Weighted Anderson clusters for the spin-½ Heisenberg four-leg tube

Each cell n ∈ ℤ has spins aₙ, bₙ, cₙ and dₙ of length ½ (ħ = 1), and

H = Σₙ [aₙ·aₙ₊₁ + bₙ·bₙ₊₁ + cₙ·cₙ₊₁ + dₙ·dₙ₊₁ + 1.5 (aₙ·bₙ + aₙ·cₙ + bₙ·dₙ + cₙ·dₙ)].

Bound the ground-state energy per cell, e, by sharing each coupling among its copies in a finite cluster, equally and then optimally.

Gaps and percentage ranges come from the printed, rounded bounds, and the ranges are rounded outwards (lower ends down, upper ends up).

If the translates of K add up to H, then e is at least K's lowest level. All bounds are verified and rounded outwards. On the consecutive sites b₁, c₁, d₁, a₂, b₂, c₂, d₂, a₃ (written b₁…a₃), equal shares give

K = a₂·a₃ + b₁·b₂ + c₁·c₂ + d₁·d₂ + (3/2) (a₂·b₂ + a₂·c₂) + (3/4) (b₁·d₁ + b₂·d₂ + c₁·d₁ + c₂·d₂).

The sectors of K begin at −4.0903 for total spin 0 (14 multiplets), −3.711 for 1 (28), −2.578 for 2 (20), −0.581 for 3 (7) and 2.5 for 4 (1). So e ≥ −4.091.

The lowest multiplet has ⟨b₁·d₁⟩ = −0.367 and ⟨b₂·d₂⟩ = −0.334; ⟨c₁·d₁⟩ = −0.367 and ⟨c₂·d₂⟩ = −0.334. To first order, moving part of a positive coupling to a copy with a higher mean raises the level. Optimizing and rounding gives

K = a₂·a₃ + b₁·b₂ + c₁·c₂ + d₁·d₂ + 1.5 a₂·b₂ + 1.5 a₂·c₂ + 1.5 b₂·d₂ + 1.5 c₂·d₂.

The sectors of K begin at −4.0674 for total spin 0, −3.781 for 1, −3.250 for 2, −1.081 for 3 and 2.5 for 4. So e ≥ −4.068.

Matrix-product states of bond dimension χ give e ≤ −3.002 (χ = 2), −3.342 (χ = 4), −3.466 (χ = 8), −3.512 (χ = 16), −3.520 (χ = 32) and −3.521 (χ = 48). For 10 of the 24 clusters tried, picked by their results, the table has the lower bound with equal shares, that level's total spin, and the bound with optimized shares. A gap is the distance to −3.521 as a fraction of |e| ≈ 3.521.

cluster | spins | states | equal shares | total spin | gap | optimized | gap | time
a₁…d₂ | 8 | 256 | −4.068 | 0 | 16% | −4.068 | 16% | 0.02 s
a₁…a₃ | 9 | 512 | −3.910 | ½ | 11% | −3.893 | 11% | 0.09 s
b₁…c₃ | 10 | 1024 | −3.805 | 1 | 8.1% | −3.766 | 7.0% | 0.1 s
a₁…c₃ | 11 | 2048 | −3.782 | ½ | 7.4% | −3.704 | 5.2% | 0.2 s
a₁…d₃ | 12 | 4096 | −3.766 | 0 | 7.0% | −3.648 | 3.6% | 3 s
b₁…a₄ | 12 | 4096 | −3.698 | 1 | 5.0% | −3.637 | 3.3% | 0.5 s
c₁…b₄ | 12 | 4096 | −3.905 | 0 | 11% | −3.671 | 4.3% | 0.6 s
d₁…c₄ | 12 | 4096 | −3.698 | 1 | 5.0% | −3.637 | 3.3% | 0.4 s
a₁…a₄ | 13 | 8192 | −3.703 | ½ | 5.2% | −3.621 | 2.8% | 0.9 s
a₁…b₄ | 14 | 16384 | −3.770 | 0 | 7.1% | −3.610 | 2.5% | 2 s

So −3.610 ≤ e ≤ −3.521. The lower bound comes from the row a₁…b₄, whose shares are listed below. On a₁…c₃ optimizing gains 0.078. With the rest kept equal, reweighting aₙ·aₙ₊₁, bₙ·bₙ₊₁ and cₙ·cₙ₊₁ alone recovers 1% of the unrounded gain; aₙ·bₙ, aₙ·cₙ, bₙ·dₙ and cₙ·dₙ alone, 99%.

On a₁…b₄, the rounded shares below, listed from left to right, prove e ≥ −3.610. At the optimum, some state of the lowest level gives all copies of a term one mean. The means are uncertified.

term | copies' means at equal shares | new shares | common mean at the optimum | trial state
aₙ·aₙ₊₁ | −0.32, −0.29, −0.29 | 0.33, 0.5, 0.17 | −0.286 | −0.251
bₙ·bₙ₊₁ | −0.32, −0.29, −0.29 | 0.33, 0.5, 0.17 | −0.286 | −0.251
cₙ·cₙ₊₁ | −0.33, −0.33 | 0.47, 0.53 | −0.307 | −0.251
dₙ·dₙ₊₁ | −0.33, −0.33 | 0.47, 0.53 | −0.307 | −0.251
aₙ·bₙ | −0.40, −0.37, −0.37, −0.63 | 0.08, 0.95, 0.51, −0.04 | −0.412 | −0.420
aₙ·cₙ | −0.46, −0.40, −0.42 | 0.09, 1.04, 0.37 | −0.400 | −0.420
bₙ·dₙ | −0.46, −0.40, −0.42 | 0.09, 1.04, 0.37 | −0.400 | −0.420
cₙ·dₙ | −0.39, −0.34, −0.41 | 0.09, 1.16, 0.25 | −0.402 | −0.420

The classical energy is −2.5, so fluctuations deepen it by 40.8 to 44.4%. Linear spin-wave theory gives −3.3847, above [−3.610, −3.521].

With coupling J on aₙ·bₙ, aₙ·cₙ, bₙ·dₙ and cₙ·dₙ, the cluster b₁…a₃ has these rounded best shares. The upper bounds use χ ≤ 16.

J | equal-share bound | shares of bₙ·dₙ | cₙ·dₙ | e ≥ | e ≤
0.375 | −3.059 | 0, 0.375 | 0, 0.375 | −3.059 | −1.950
0.75 | −3.256 | 0, 0.75 | 0, 0.75 | −3.254 | −2.368
2.25 | −5.274 | 0, 2.25 | 0, 2.25 | −5.232 | −4.847
3 | −6.594 | 0, 3 | 0, 3 | −6.546 | −6.258